Raising a 2-RDM bound without knowing the answer: 7 electrons in 6 orbitals of the radical anion of vinylacetylene with its C1–H6 bond stretched to 2.20 Å

C₄H₄⁻, the radical anion of vinylacetylene (SMILES C=CC#C, with its heavy atoms numbered from the left), with its C1–H6 bond stretched from 1.08 to 2.20 Å. Bond lengths in Å: C1–C2 1.40; C2–H7 1.10. We keep 7 electrons in 6 localized ROHF/6-31G orbitals of the doublet, and freeze the other 22. Filled in the mean field: 1 = σ(C2–H7), 2 = σ(C1–H6), 3 = π(C1–C2). Half filled: 4 = σ*(C1–H6). Empty: 5 = π*(C1–C2), 6 = σ*(C2–H7).

H = Σ h_pq E_pq + ½ Σ (pq|rs)(E_pq E_rs − δ_qr E_ps), where E_pq = a_p†a_q + b_p†b_q, and a and b annihilate up and down electrons. Our bounds are for this finite model, defined by these rounded integrals, with h_pq = h_qp, (pq|rs) = (qp|rs) = (rs|pq) and all others zero. Repulsion integrals under 8 were replaced by their mean field. All energies are in millihartree.
h11 = −2484, h22 = −2088, h33 = −2161, h44 = −1497, h55 = −1960, h66 = −1652, h12 = 85, h13 = −4, h14 = 13, h16 = −234, h23 = 3, h24 = −196, h26 = −9, h34 = 4, h35 = 10, h46 = 3, h56 = 14
(11|11) = 670, (11|22) = 218, (11|33) = 391, (11|44) = 157, (11|55) = 324, (11|66) = 629, (22|22) = 551, (22|33) = 300, (22|44) = 365, (22|55) = 433, (22|66) = 231, (33|33) = 433, (33|44) = 200, (33|55) = 399, (33|66) = 401, (44|44) = 518, (44|55) = 253, (44|66) = 163, (55|55) = 509, (55|66) = 337, (66|66) = 638
(13|13) = 23, (15|15) = 12, (16|16) = 156, (23|23) = 12, (24|24) = 88, (25|25) = 43, (35|35) = 100, (36|36) = 16, (45|45) = 9, (56|56) = 11
(11|12) = −9, (11|14) = 24, (11|24) = 38, (11|26) = −27, (11|35) = −90, (11|46) = −20, (22|14) = −9, (22|16) = 33, (22|24) = 88, (22|26) = 37, (22|35) = 92, (22|46) = 19, (33|12) = −13, (33|16) = 83, (33|24) = 55, (33|35) = −48, (44|14) = −19, (44|16) = 18, (44|24) = −78, (44|26) = 15, (44|35) = 39, (44|45) = 11, (44|46) = 12, (55|12) = −11, (55|16) = 65, (55|24) = 98, (55|26) = 17, (55|35) = 59, (55|46) = 10, (66|12) = −9, (66|14) = 22, (66|16) = 9, (66|24) = 42, (66|26) = −26, (66|35) = −91, (66|46) = −18
(12|16) = −11, (13|15) = −16, (13|36) = 16, (13|56) = −13, (14|16) = −8, (15|36) = −12, (15|56) = 10, (16|35) = −33, (16|46) = 10, (23|25) = 21, (23|45) = 9, (24|26) = 11, (24|35) = 28, (25|34) = 8, (25|45) = 18, (26|35) = 17, (35|46) = 8, (36|56) = −12

We want a good lower bound on the energy E of the lowest doublet, and will compare with a trial state only at the end. The variational 2-RDM (two-electron reduced density matrix) lower bound, or bootstrap, is a semidefinite program. Its unknowns are the one- and two-body moments (expectation values), and it minimizes ⟨H⟩ under conditions that the true state meets. The moments that it finds, the minimizer, need not be those of any state. They can be taken real, and averaged over spin rotations. For an open shell, averaging over rotations makes the program smaller but the bound weaker. We start with the sum rules ⟨N⟩ = 7, ⟨E_pq N⟩ = 7⟨E_pq⟩ and ⟨S²⟩ = ¾, and with ⟨O†O⟩ ≥ 0 for every O that removes two electrons (the P condition), adds two (Q) or moves one (G). At each step we try further conditions, going on to larger ones, up to a limit, if none gains much. We shortlist them by their results, and from that list keep the cheapest that gains at least three quarters as much as the best.

For orbital 1, say, α1 = a1†a1, β1 = b1†b1, α1′ = 1 − α1, n1 = E11, m1 = 2 − n1, S1 is its spin, and s1 projects on single occupation. Numbers are computed in floating point unless they are called proved. Proved bounds are rounded outwards. Unproved energies and gains can be off by 1 in their last digit, as we round them so that they add up. Working uses the printed numbers, an expectation value given without working uses the unrounded moments, and a 0 may be a small number rounded.

Step 1. P, Q and G give −8429.303. We show a few of the moments, rounded, in units of 10⁻⁴.
moment | meaning | minimizer
n5 | electrons in π*(C1–C2) | 864
m3 | holes in π(C1–C2) | 533
m2 | holes in σ(C1–H6) | 324
m3n5 | holes in π(C1–C2) times electrons in π*(C1–C2) | 968
m2n5 | holes in σ(C1–H6) times electrons in π*(C1–C2) | 565
m1n6 | holes in σ(C2–H7) times electrons in σ*(C2–H7) | 394
S2·S4 | spin correlation of σ(C1–H6) and σ*(C1–H6) | −99
S4·S5 | spin correlation of σ*(C1–H6) and π*(C1–C2) | 93
S3·S5 | spin correlation of π(C1–C2) and π*(C1–C2) | −70
E53² | a pair from π(C1–C2) to π*(C1–C2) | −2579
E61² | a pair from σ(C2–H7) to σ*(C2–H7) | −1854
E52² | a pair from σ(C1–H6) to π*(C1–C2) | −1484

Erdahl's T1 condition is ⟨O†O + OO†⟩ ≥ 0 for any sum O of products of three annihilators. The three-body terms cancel. T2 is like T1, but for products of a creator followed by two annihilators. The negative eigenvalues of the whole T1 matrix, over spin orbitals, add up to −1627 in those units, with most weight on products of the orbitals 136 (13%), 146 (10%), 345 (8%) and 244 (8%). Those of T2 add up to −7557, led by 2†16 (4%), 6†36 (3%), 2†25 (3%) and 6†56 (3%).

To find the numbered tests, we scan thousands of simple inequalities at the minimizer, and pick a few that it breaks, favouring short ones with a large estimated gain.

(1) W = S5·S6 − S3·S6 vanishes unless σ*(C2–H7) has an unpaired electron. If only orbital 5 has one too, W ≥ −¾, and if only 3 has, W ≥ −¼. If both have, W is 0 in the quartet and ±½√3 in the doublets. So, rounding down, W ≥ −⅞ s6.
⟨⅞ s6 + S5·S6 − S3·S6⟩ = ⅞(21) + (−33) − 15 ≈ −29.6, which is impossible.

(2) X = α5 + β5 − α2′ − α3′ takes integer values, so X(X − 1) ≥ 0.
⟨½X(X − 1)⟩ = ⟨α2′ + α3′ + α2′α3′ − α2′α5 − α2′β5 − α3′α5 − α3′β5 + α5β5⟩ = 162 + 266 + 32 − 137 − 145 − 265 − 219 + 261 = −45, which is impossible.

Braces limit O to some orbitals. Three sets in braces give the orbitals for each of O's three factors. Doublet or quartet limits O to that spin. We can ask that a few orbitals have a positive reduced density matrix, with only the electron numbers and spins that the other orbitals can complete. Its higher moments are new unknowns, shared with any other condition on those orbitals.
A condition's cost is its number of Lagrange multipliers: one for an equation or inequality, and r(r + 1)/2 for each spin block with r rows, which makes 2034 for P, Q and G. Its least eigenvalue is that of its matrix at the current minimizer, in the moments' units, with a row for each distinct product of operators. Its gain is the rise in the bound when we add it and solve again. A density matrix has a row for each allowed state. Higher moments are chosen to make the least eigenvalue as large as possible, even where kept conditions share them.
To search for good orbitals for a type of condition, we estimate the gains of many choices, solve with up to three of the most promising, and list the best. Other candidates may just take the orbitals of a numbered test. In all we solve with 15 conditions, and list 10.
condition | cost | least eigenvalue | gain
(2) alone | 1 | – | 0.167
(1) alone | 1 | – | 0.074
density matrix of {3,5,6} | 104 | −1.3 | 0.157
density matrix of {2,3,5} | 104 | −2.5 | 0.442
density matrices of {2,3,4} and {2,4,5} | 208 | −8.9 | 1.469
quartet T1 | 210 | −36 | 0.786
T1 on {2,3,4,5} | 220 | −96 | 1.282
density matrices of all pairs | 225 | −14 | 0.316
doublet T2 on {2,3,5}†{2,4}{4,5} | 231 | −60 | 0.206
T2 on {2,3,4}†{5}{2,3,4,5} | 276 | −73 | 0.239
We keep the density matrices of {2,3,4} and {2,4,5}, and the bound rises to −8427.834.

Step 2. From here on we mostly pick moments that have changed a lot, or that a test below depends on.
moment | meaning | last minimizer | minimizer
n6 | electrons in σ*(C2–H7) | 222 | 216
m1n5 | holes in σ(C2–H7) times electrons in π*(C1–C2) | 208 | 137
S2·S4 | spin correlation of σ(C1–H6) and σ*(C1–H6) | −99 | −44
S4·S5 | spin correlation of σ*(C1–H6) and π*(C1–C2) | 93 | 41
E62E53 | electrons from σ(C1–H6) to σ*(C2–H7) and from π(C1–C2) to π*(C1–C2) | −1154 | −1259

The negative eigenvalues of T1 add up to −1107, led by 136 (21%), 126 (9%), 146 (9%) and 345 (7%). Those of T2 add up to −5581, led by 5†16 (7%), 6†36 (4%), 6†56 (4%) and 4†16 (3%).

(3) The spin of σ*(C2–H7) can't pair fully with σ(C1–H6) and π*(C1–C2) at once. They have spin j ≤ 1, and its product with a spin ½ is at least −(j + 1)/2. So S6·(S2 + S5) ≥ −s6.
⟨s6 + S2·S6 + S5·S6⟩ = 18 + (−10) + (−21) = −13, which is impossible.

(4) X = α1′ + β1′ + α5 − α6 − β6 takes integer values, so X(X − 1) ≥ 0.
⟨½X(X − 1)⟩ = ⟨α6 + β6 + α1′β1′ + α1′α5 + β1′α5 − α1′α6 − β1′α6 − α1′β6 − β1′β6 − α5α6 − α5β6 + α6β6⟩ = 108 + 108 + 96 + 31 + 37 − 100 − 97 − 97 − 100 − 57 − 71 + 99 = −43, which is impossible.

We solve with 15 conditions, and list 10.
condition | cost | least eigenvalue | gain
(3) for every choice of orbitals | 60 | – | 0.071
(4) for every choice of orbitals | 60 | – | 0.417
density matrix of {1,5,6} | 104 | −2.3 | 0.805
density matrix of {2,5,6} | 104 | −0.66 | 0.076
doublet T2 on {3,5}†{1,6}{1,2,6} | 136 | −42 | 1.161
quartet T1 | 210 | −29 | 0.792
T1 on {2,3,4,5} | 220 | −31 | 0.382
T1 on {1,3,5,6} | 220 | −38 | 0.945
density matrices of all pairs | 225 | −4.6 | 0.099
density matrices of {1,2,6}, {1,4,6} and {1,5,6} | 312 | −2.7 | 1.557
We keep the density matrices of {1,2,6}, {1,4,6} and {1,5,6}, and the bound rises to −8426.277.

Step 3.
moment | meaning | last minimizer | minimizer
m1m2 | holes in σ(C2–H7) times holes in σ(C1–H6) | 137 | 29
m2n6 | holes in σ(C1–H6) times electrons in σ*(C2–H7) | 175 | 68
n5n6 | electrons in π*(C1–C2) times electrons in σ*(C2–H7) | 255 | 149
S5·S6 | spin correlation of π*(C1–C2) and σ*(C2–H7) | −21 | −2
E61E53 | electrons from σ(C2–H7) to σ*(C2–H7) and from π(C1–C2) to π*(C1–C2) | 615 | 699

The negative eigenvalues of T1 add up to −649, led by 136 (19%), 356 (9%), 345 (9%) and 126 (7%). Those of T2 add up to −3081, led by 5†16 (6%), 6†36 (5%), 6†56 (4%) and 3†35 (4%).

(5) This tests the amplitude for moving two electrons from σ(C2–H7) and π*(C1–C2) to π(C1–C2) and σ*(C2–H7) with the T1 operators u = a3a5b6, v = a3b5a6, w = b3a5a6 and x = a1a5b5, writing (u,v) for ⟨u†v + vu†⟩.
(u,u) = ⟨α3α5β6 + α3′α5′β6′⟩ = ⟨α3′ − α3′α5 − α3′β6 + α5β6⟩ = 234 − 232 − 38 + 38 = 2
(v,v) = ⟨α3β5α6 + α3′β5′α6′⟩ = ⟨α3′ − α3′β5 − α3′α6 + β5α6⟩ = 234 − 181 − 34 + 38 = 57
(w,w) = ⟨β3α5α6 + β3′α5′α6′⟩ = ⟨β3′ − β3′α5 − β3′α6 + α5α6⟩ = 234 − 181 − 38 + 37 = 52
(x,x) = ⟨α1α5β5 + α1′α5′β5′⟩ = ⟨α1′ − α1′α5 − α1′β5 + α5β5⟩ = 96 − 22 − 22 + 240 = 292
(u,v) = ⟨−a5†b6†b5a6⟩ = −1
(u,w) = ⟨−a3†b6†b3a6⟩ = 4
(u,x) = ⟨a3†b6†b5a1⟩ = 55
(v,w) = ⟨−a3†b5†b3a5⟩ = −51
(v,x) = ⟨−a3†a6†a5a1⟩ = −58
(w,x) = ⟨−a6†b3†b5a1⟩ = 2
For O = 7u − 4v − 3w − 2x, (O,O) = 49(2) + 16(57) + 9(52) + 4(292) − 56(−1) − 42(4) − 28(55) + 24(−51) + 16(−58) + 12(2) = −1134, which is impossible.

We solve with 14 conditions, and list 8.
condition | cost | least eigenvalue | gain
(5) alone | 1 | – | 0.158
doublet T2 on {3,5}†{1,6}{1,2,6} | 136 | −28 | 0.506
quartet T1 | 210 | −14 | 0.310
T1 on {1,3,5,6} | 220 | −17 | 0.363
density matrices of {1,3,5}, {2,3,5}, {2,4,6} and {3,4,5} | 416 | −1.8 | 0.525
T2 on {1,3,5,6}†{1}{1,2,5,6} | 484 | −25 | 0.763
density matrix of {1,3,5,6} | 846 | −0.82 | 1.270
T1 on {1,3}{1,2,5,6}{1,2,4,5,6} | 1082 | −51 | 1.252
We keep the density matrix of {1,3,5,6}, and the bound rises to −8425.007.

Step 4.
moment | meaning | last minimizer | minimizer
n5 | electrons in π*(C1–C2) | 642 | 597
m3n6 | holes in π(C1–C2) times electrons in σ*(C2–H7) | 142 | 61
n5n6 | electrons in π*(C1–C2) times electrons in σ*(C2–H7) | 149 | 69
S2·S4 | spin correlation of σ(C1–H6) and σ*(C1–H6) | −33 | −14
E53E46 | electrons from π(C1–C2) to π*(C1–C2) and from σ*(C2–H7) to σ*(C1–H6) | 60 | 30

The negative eigenvalues of T1 add up to −359, led by 345 (13%), 136 (10%), 356 (10%) and 126 (8%). Those of T2 add up to −1555, led by 3†35 (6%), 5†16 (5%), 6†56 (5%) and 2†35 (4%).

(6) While σ*(C1–H6) holds one electron, the other orbitals have spin 0 or 1, to make ½ in all. Then S4·S = ½(S² + S4² − (S − S4)²) is ¾ or −¼. So S4·S ≤ ¾ s4.
⟨S4·S⟩ = ⟨¾ s4 + S1·S4 + S2·S4 + S3·S4 + S4·S5 + S4·S6⟩ = ¾(9903) + (−1) + (−14) + 9 + 20 + (−3) ≈ 7438
⟨¾ s4 − S4·S⟩ = ¾(9903) − 7438 = −10.75, which is impossible.

(7) This tests the amplitude for moving an electron from σ(C1–H6) to σ*(C1–H6) with the T1 operators u = b2a3a5, v = a3b4a5, w = a2a3b5 and x = a3a4b5.
(u,u) = ⟨β2α3α5 + β2′α3′α5′⟩ = ⟨α5 + β2′α3′ − β2′α5 − α3′α5⟩ = 25
(v,v) = ⟨α3β4α5 + α3′β4′α5′⟩ = ⟨α3′ − α3′β4 − α3′α5 + β4α5⟩ = 23
(w,w) = ⟨α2α3β5 + α2′α3′β5′⟩ = ⟨β5 + α2′α3′ − α2′β5 − α3′β5⟩ = 48
(x,x) = ⟨α3α4β5 + α3′α4′β5′⟩ = ⟨α3′ − α3′α4 − α3′β5 + α4β5⟩ = 70
(u,v) = ⟨b4†b2α3′ − b4†b2α5⟩ = 23
(u,w) = ⟨−a2†b5†b2a5⟩ = 8
(u,x) = ⟨a4†b5†b2a5⟩ = −10
(v,w) = ⟨a5†b4†b5a2⟩ = −10
(v,x) = ⟨−a4†b5†b4a5⟩ = 13
(w,x) = ⟨a4†a2α3′ − a4†a2β5⟩ = 27
For O = 2u − 2v − w + x, (O,O) = 4(25) + 4(23) + 48 + 70 − 8(23) − 4(8) + 4(−10) + 4(−10) − 4(13) − 2(27) = −92, which is impossible.

We solve with 13 conditions, and list 8.
condition | cost | least eigenvalue | gain
(7) alone | 1 | – | 0.050
(6) for every choice of orbitals | 6 | – | 0.033
T1 on {2,4}{2,5}{3,6} | 126 | −13 | 0.071
density matrices of {1,2,4}, {2,3,5}, {2,4,6} and {3,4,5} | 416 | −1.2 | 0.316
density matrix of {1,2,4,6} | 846 | −0.38 | 0.716
T1 on {2,3,4,5,6} | 875 | −33 | 0.312
T1 on {1,3}{1,2,5,6}{1,2,4,5,6} | 1082 | −33 | 0.375
T2 on {3,5,6}†{2,6}{1,2,3,5} | 1266 | −5.6 | 0.208
We keep the density matrix of {1,2,4,6}, and the bound rises to −8424.291.

Step 5.
moment | meaning | last minimizer | minimizer
m2 | holes in σ(C1–H6) | 206 | 189
n5 | electrons in π*(C1–C2) | 597 | 571
S2·S4 | spin correlation of σ(C1–H6) and σ*(C1–H6) | −14 | −9
E64 | an electron from σ*(C1–H6) to σ*(C2–H7) | −157 | −60
E62E35 | electrons from σ(C1–H6) to σ*(C2–H7) and from π*(C1–C2) to π(C1–C2) | 113 | 92

The negative eigenvalues of T1 add up to −304, led by 156 (13%), 345 (11%), 356 (11%) and 256 (8%). Those of T2 add up to −1159, led by 3†35 (7%), 5†35 (4%), 5†16 (4%) and 3†25 (4%).

We solve with 12 conditions, and list 7.
condition | cost | least eigenvalue | gain
quartet T1 | 210 | −7.7 | 0.052
density matrices of all pairs | 225 | 0.18 | 0.000
density matrices of {1,4,5}, {2,3,5}, {3,4,5} and {4,5,6} | 416 | −1.2 | 0.138
density matrix of {2,3,4,5} | 846 | −0.92 | 0.408
T1 on {2,3,4,5,6} | 875 | −35 | 0.211
T1 on {1,3}{1,2,5,6}{1,2,4,5,6} | 1082 | −24 | 0.152
T2 on {2,3,5,6}†{2,4,5}{3,4,5} | 1896 | −25 | 0.123
We keep the density matrix of {2,3,4,5}, and the bound rises to −8423.883.

We stop here, as the conditions' gains have become small next to their total so far.

How much is still missing? The bound has risen by 5.420, while the sum of T2's negative eigenvalues, in units of 10⁻⁴, has gone from −7557 to −821. But that sum can't see what T2 itself misses, so a small one doesn't mean a small gap. To know, we need an upper bound.
A configuration lists the number of electrons in each orbital. The upper bound comes from a trial state, here the lowest doublet eigenvector, at −8422.949. Its main configurations, with their weights rounded down, are 222100 96.0%, 220120 1.5%, 022102 0.74%, 202120 0.42%, 211210 0.40%, 221110 0.22%. So the gap was 6.354 and is now 0.934, with 85% of it closed.

T2′ extends T2 by letting each of its two squares add its own single annihilators, on any of the same orbitals, to O.
These five additions cost 3058. Leaving out each addition in turn would lose 0.000, 0.000, 0.919, 0.571 and 0.408. So the density matrices of {1,2,6}, {1,4,6} and {1,5,6}, for one, could now be dropped. For comparison, P, Q and G would leave 1.683 with all of T1 at a cost of 2695, or 0.198 with all of T2′ at a cost of 30201.

For the member of the multiplet with Sz = S, which S₊ annihilates, instead of the average over rotations, P, Q and G alone would cost 5772 and leave an energy gap of 3.753.

For the conditions that we kept, the Lagrange multipliers write H as a constant plus terms with nonnegative expectation values (a sum-of-squares certificate, too long to print). Rounding them and the trial state, checking in exact arithmetic and rounding the result outwards proves −8423.883 ≤ E ≤ −8422.948.
Evaluating the certificate in the trial state shows where the remaining gap is, rounded so as to add up: 0.001 in P, 0.049 in Q, 0.459 in G, 0.009 in the density matrices of {2,3,4} and {2,4,5}, 0.024 in the density matrices of {1,2,6}, {1,4,6} and {1,5,6}, 0.145 in the density matrix of {1,3,5,6}, 0.146 in the density matrix of {1,2,4,6} and 0.101 in the density matrix of {2,3,4,5}.